Entropy of a five-state model with exclusions up to second neighbours on the square lattice

Each site of the infinite square lattice is in one of the states a, b, c, d, e. Horizontal, vertical and diagonal neighbours may not form the pairs bb, cc, ce, dd, de or ee, in either order. All allowed configurations have weight 1. Bound κ = lim Z^(1/N), where Z sums these weights on a rectangle of N sites with free boundaries. The entropy per site is ln κ.

Bounds are rounded outwards (lower ones down, upper ones up). Gaps and percentages come from the printed numbers.

Let λₙ and μₙ be the growth factors of Z per row on an open strip and on a cylinder, with rows of n sites. Building Z column by column instead uses a matrix S that is symmetric, because the weights are mirror symmetric. Rayleigh's principle for S, with half of a strip as trial vector, gives κ^(n−m) ≥ λₙ/λₘ for odd m < n, and tr Sⁿ gives κⁿ ≤ μₙ for even n (Calkin–Wilf).

Each growth factor is the top eigenvalue of a transfer matrix T. Rows equivalent under spatial symmetry or exchanging c with d form one class, as do those joined by a slash, which continue alike. Entry (i, j) sums the weights of all rows of class j that can follow one of class i. Rows that are forbidden, or that nothing can follow, are left out.

Strip of 1, on a, b, c, e: T = [1 1 2 1; 1 0 2 1; 1 1 1 0; 1 1 0 0] has the characteristic factor x⁴ − 2x³ − 6x² + 1, so λ₁ ≈ 3.6314.
Strip of 2, on aa, ab, ac, ae/cd, bc, be: T = [1 2 4 4 4 2; 1 0 4 4 0 0; 1 2 2 0 2 0; 1 2 0 0 0 0; 1 0 2 0 0 0; 1 0 0 0 0 0] maps (58, 36, 32, 18, 17, 8) to (414, 258, 228, 130, 122, 58), so 228/32 ≤ λ₂ ≤ 58/8. Numerically, λ₂ ≈ 7.1531. Closing it changes nothing, so μ₂ = λ₂.
Cylinder of 3, on aaa, aab, aac, aae/acd, abc, abe/bcd: T = [1 3 6 9 12 12; 1 0 6 9 0 0; 1 3 3 0 6 0; 1 3 0 0 0 0; 1 0 3 0 0 0; 1 0 0 0 0 0] maps (56, 30, 27, 13, 12, 5) to (629, 335, 299, 146, 137, 56), so 299/27 ≤ μ₃ ≤ 137/12. Numerically, μ₃ ≈ 11.192.

Each eigenvalue lies between a Rayleigh quotient and the largest ratio (Tv)ᵢ/vᵢ of a positive vector (Collatz–Wielandt), and what follows uses those enclosures unrounded, or the exact values. The table takes the best m, and gives the least gap so far in ln κ over the entropy, Δ ≈ 0.848 per site. The time at n = 5 includes finding μ₅.
n | m | κ ≥ | κ ≤ | gap/Δ | time
2 | 1 | 1.9697 | 2.6746 | 36% | <0.01 s
3 | 1 | 2.2266 | – | 22% | <0.01 s
4 | 3 | 2.2587 | 2.3663 | 5.5% | 0.01 s
5 | 3 | 2.3127 | – | 2.7% | 0.06 s
6 | 5 | 2.3181 | 2.3386 | 1.0% | 0.5 s
7 | 5 | 2.3295 | – | 0.46% | 0.5 s
8 | 7 | 2.3301 | 2.3346 | 0.23% | 12 s

Parity matters here: λ₃/λ₂ = 2.517 exceeds κ and μ₃^(1/3) = 2.237 is below κ. The trial vector may also weight the states a, b, c, d, e along each side of the strip: (4, 2, 2, 2, 1) lifts √(λ₃/λ₁) from 2.2266 to 2.3296, and (4, 2, 2, 2, 1) lifts √(λ₅/λ₃) from 2.3127 to 2.3335.

Altogether 2.3335 ≤ κ ≤ 2.3346, so 0.84736 ≤ ln κ ≤ 0.84785. Averaging each interaction independently, like Pauling, gives κ ≈ 5 × (17/25)² × 289/625 = 1.0691, whose logarithm lies 92% of Δ below the lower bound.